Weighted clusters for the spin-1/2 ring-exchange model on the triangle-decorated tungsten carbide net, J = (1, 0.5), K = −0.2

Spins 1/2 sit on the infinite tungsten carbide net with an extra site joined to both ends of every bond. Its 3D cell has eight sites (A1, A2, B1 to B6), and A2(−1,0,0) is A2 shifted by (−1,0,0) cells. Each cell's 18 bonds form two symmetry classes:
class 1, J₁ = 1: A1–A2, A1–A2(−1,0,0), A1–A2(0,1,0), A1–A2(0,0,1), A1–A2(−1,0,1), A1–A2(0,1,1) (original bonds, making a connected net)
class 2, J₂ = 0.5: A1–B1, A1–B2, A1–B3, A1–B4, A1–B5(0,1,1), A1–B6(−1,0,0), A2–B1, A2–B2(0,0,−1), A2–B3(1,0,−1), A2–B4(0,−1,0), A2–B5, A2–B6 (making a connected net)
H = Σ J Sᵢ·Sⱼ + K Σ R counts each bond once, with K = −0.2 and ħ = 1. Each cell has a term R on the rings A1–A2(−1,0,1)–A1(0,0,1)–A2(0,0,1), A1–A2(−1,0,1)–A1(0,0,1)–A2(0,1,1), A1–A2–A1(1,0,0)–A2(0,0,1), A1–A2(0,0,1)–A1(0,0,1)–A2(0,1,1), A1–A2(0,1,0)–A1(0,1,0)–A2(0,1,1) and A1–A2(0,1,0)–A1(1,1,0)–A2(0,1,1). It is the cyclic permutation of the four spins plus its inverse. Bound the ground-state energy per site, e.

Bounds are rounded outwards (lower ones down, upper ones up). Unless stated otherwise, gaps and percentages come from the printed numbers.

Let c₁, c₂ be the means of ⟨S·S⟩ over each class and r that of ⟨R⟩ over the rings. Then e = 0.75 c₁ + 0.75 c₂ − 0.15 r. One bond has S·S = −3/4, 1/4 at total spin 0, 1, with levels −0.75, 0.25 in class 1; −0.375, 0.125 in class 2. R lies between −2 and 2. Term by term, e ≥ −(3/4) × 0.75 − (3/2) × 0.375 − (3/4) × 0.4 = −1.4250.

Any state bounds e from above. These repeat a unit along the given cell vectors, perhaps with commuting or disjoint gates on top, so that interval arithmetic can evaluate them on the infinite lattice.
optimized unit | repeated by | e ≤
16 unentangled spins | (1,1,−1) (1,0,0) (0,1,1) | −0.3 + 10⁻⁶
one 16-site cluster | (1,1,−1) (1,0,0) (0,1,1) | −0.3200
one 16-site cluster joined by one 4-site gate | (1,1,−1) (1,0,0) (0,1,1) | −0.3207

For Anderson's cluster bound, spread one cell's total couplings, 6 for c₁, 6 for c₂ and −1.2 for r, over the matching terms in a cluster, to make an operator W. Averaged over its symmetry copies, ⟨W⟩ = 8e in the ground state, so e ≥ λ/8 for its lowest eigenvalue λ. The weights can be tuned, and other terms added with weights that cancel over equivalent places, since neither changes that average. These are six of 45 clusters tried with tuned weights, each the best trade-off of bound and simplicity in its size range, except IV, picked as a weaker contrast:
I, a class-1 square with three of its 35 neighbours: A1, A2, A1(1,0,0), A2(0,0,1), A1(0,−1,0), B4(0,−1,0), B5(0,0,1)
II, a class-1 square with four of its 35 neighbours: A1, A2, A1(1,0,0), A2(0,0,1), A1(0,−1,0), B1, B6, B4(0,−1,0)
III, B1 with its two neighbours and eight further sites: B1, A1, A2, B2, B2(0,0,−1), A1(0,0,−1), A2(0,0,1), A1(1,0,0), A1(0,−1,0), A2(−1,0,0), A2(0,1,0)
IV, a class-1 square with seven of its 35 neighbours: A1, A2, A1(1,0,0), A2(0,0,1), A1(0,−1,0), B4(0,−1,0), B5(0,0,1), B1, B2, B6, B3(1,0,0)
V, B1 with its two neighbours and ten further sites: B1, A1, A2, B2(0,0,−1), A1(0,0,−1), B2, A2(−1,0,0), A2(0,1,0), B4, B6(−1,0,0), A2(0,0,1), A1(1,0,0), A1(0,−1,0)
VI, B1 with its two neighbours and twelve further sites: B1, A1, A2, B2, B2(0,0,−1), A1(0,0,−1), A2(0,0,1), A1(1,0,0), A1(0,−1,0), A2(−1,0,0), A2(0,1,0), B4, B6, B4(0,−1,0), B6(−1,0,0)

The table has certified lower bounds on e, with the number of free weights in brackets. The gap is from a row's best bound to the best trial state's energy, relative to 0.2832, that state's depth below the infinite-temperature energy −0.0375.
cluster | sites | bonds by class | equal weights | tuned weights | added pair terms | added four-site terms | gap | seconds
I | 7 | 6+4 | −0.5142 | −0.4549 (3) | −0.4526 (4) | −0.4522 (7) | 46% | <0.1
II | 8 | 6+6 | −0.4750 | −0.4423 (2) | none free | −0.4408 (3) | 42% | 0.1
III | 11 | 11+6 | −0.4697 | −0.4228 (6) | −0.4148 (9) | −0.4117 (40) | 32% | 1
IV | 11 | 6+12 | −0.4492 | −0.4389 (1) | none free | none free | 42% | 0.2
V | 13 | 11+10 | −0.4654 | −0.3988 (16) | −0.3857 (35) | not run | 23% | 4
VI | 15 | 11+14 | −0.4253 | −0.3881 (8) | −0.3796 (16) | not run | 21% | 11
On VI, tuned weights close 36% of the gap from −0.4253 and added pair terms 8.1%.

Number the sites of VI from 1 to 15. Each row's terms share its weight evenly.
for | terms | equal weight | mean in a ground state of that W | tuned weight
c₁ | 2–3 | 6/11 | −0.414 | 1.06
c₁ | 2–7, 3–6 | 12/11 | −0.235 | 1.65
c₁ | 2–10, 2–11, 3–8, 3–9 | 24/11 | −0.276 | 3.53
c₁ | 6–10, 6–11, 7–8, 7–9 | 24/11 | −0.387 | −0.24
c₂ | 1–2, 1–3 | 6/7 | −0.055 | 1.07
c₂ | 2–4, 3–5 | 6/7 | −0.020 | 1.11
c₂ | 2–12, 2–15, 3–13, 3–14 | 12/7 | 0.041 | 2.33
c₂ | 4–7, 5–6 | 6/7 | −0.271 | 0.5
c₂ | 8–13, 9–14, 10–15, 11–12 | 12/7 | −0.380 | 0.99
r | 2–3–8–7, 6–3–2–11, 6–10–2–3, 9–3–2–7 | −0.8 | 0.530 | −0.95
r | 6–10–2–11, 9–3–8–7 | −0.4 | 0.433 | −0.25
Equal weights let c₂ be −0.380 on 8–13 but 0.041 on the equivalent 2–12. Tuning gives these two terms the weights 0.25 and 0.58, and both means become −0.273 in a mixture of the tuned W's lowest states. For total Sᶻ = 1/2, 3/2, 5/2, 7/2, 9/2, W's lowest levels are −3.1054, −3.1054, −3.0942, −3.0394, −2.9504, and no other sector goes below the least of them. With these rounded weights, interval Cholesky factorization proves W ≥ −3.1054, so e ≥ −0.3882. The table's −0.3881 comes from a separate certificate, with the weights tuned to seven decimals.

That optimum still tells apart operators that the lattice makes equivalent. Added terms equalize the sets (a), (b) and (c) in turn, each the best of up to four tried, using five of the eight further free weights.
set | added terms | mean just before its turn | weight
(a) | S·S on 1–8, 1–9, 1–10, 1–11 | −0.140 | −0.2
(a) | S·S on 2–13, 2–14, 3–12, 3–15 | −0.085 | 0.27
(a) | S·S on 4–8, 4–9, 5–10, 5–11 | −0.229 | −0.45
(a) | S·S on 8–14, 9–13, 10–12, 11–15 | −0.107 | 0.38
(b) | S·S on 2–8, 2–9, 3–10, 3–11 | 0.182 | −0.99
(b) | S·S on 8–9, 10–11 | 0.231 | 0.99
(c) | S·S on 4–10, 4–11, 5–8, 5–9 | −0.090 | −0.12
(c) | S·S on 6–13, 6–14, 7–12, 7–15 | −0.049 | 0.12
The eleven earlier weights are now 1.41, 1.62, 3.37, −0.4, 1.27, 1.1, 2.47, 0.32, 0.84, −0.89, −0.31. With this rounding, W ≥ −3.0397, so e ≥ −0.3800, a gain of 0.0082. With unrounded weights, the three steps bring 34%, 62% and 4% of the gain. The table's −0.3796 comes from a separate certificate, with all 16 free weights tuned to seven decimals.

The best lower bound is the table's entry for VI with added pair terms, whose certificate isn't printed. So −0.3796 ≤ e ≤ −0.3207, which is 0.0207 to 0.0796 below the unentangled state's −0.3.
uncertified mean | optimum of cluster VI | best trial state | difference × coefficient in e
c₁ | −0.0926 | 0.2270 | 0.2397
c₂ | −0.2111 | −0.2912 | −0.0601
r | 1.0120 | 1.8173 | −0.1208
The last column adds up to 0.0588, which differs from cluster VI's gap of 0.0589 owing to rounding.

Retuning cluster V, without added terms, at other values of K gives these bounds, beside its uncertified means:
K | e ≥ | c₁ | c₂ | r
−0.8 | −1.2569 | 0.25 | −0.34 | 1.98
−0.6 | −0.9599 | 0.25 | −0.34 | 1.97
−0.4 | −0.6658 | 0.24 | −0.35 | 1.94
0 | −0.3211 | −0.32 | −0.11 | 0.25
0.2 | −0.4030 | −0.16 | −0.20 | −0.89
0.6 | −0.7059 | −0.14 | −0.16 | −1.06
Used as a trial state at another K, the original ground state has energy e + (0.75 r)(K + 0.2), which can't be below that row's bound. Since e ≤ −0.3207, K = 0 gives r ≥ (−0.3211 + 0.3207)/0.15 ≥ −0.003.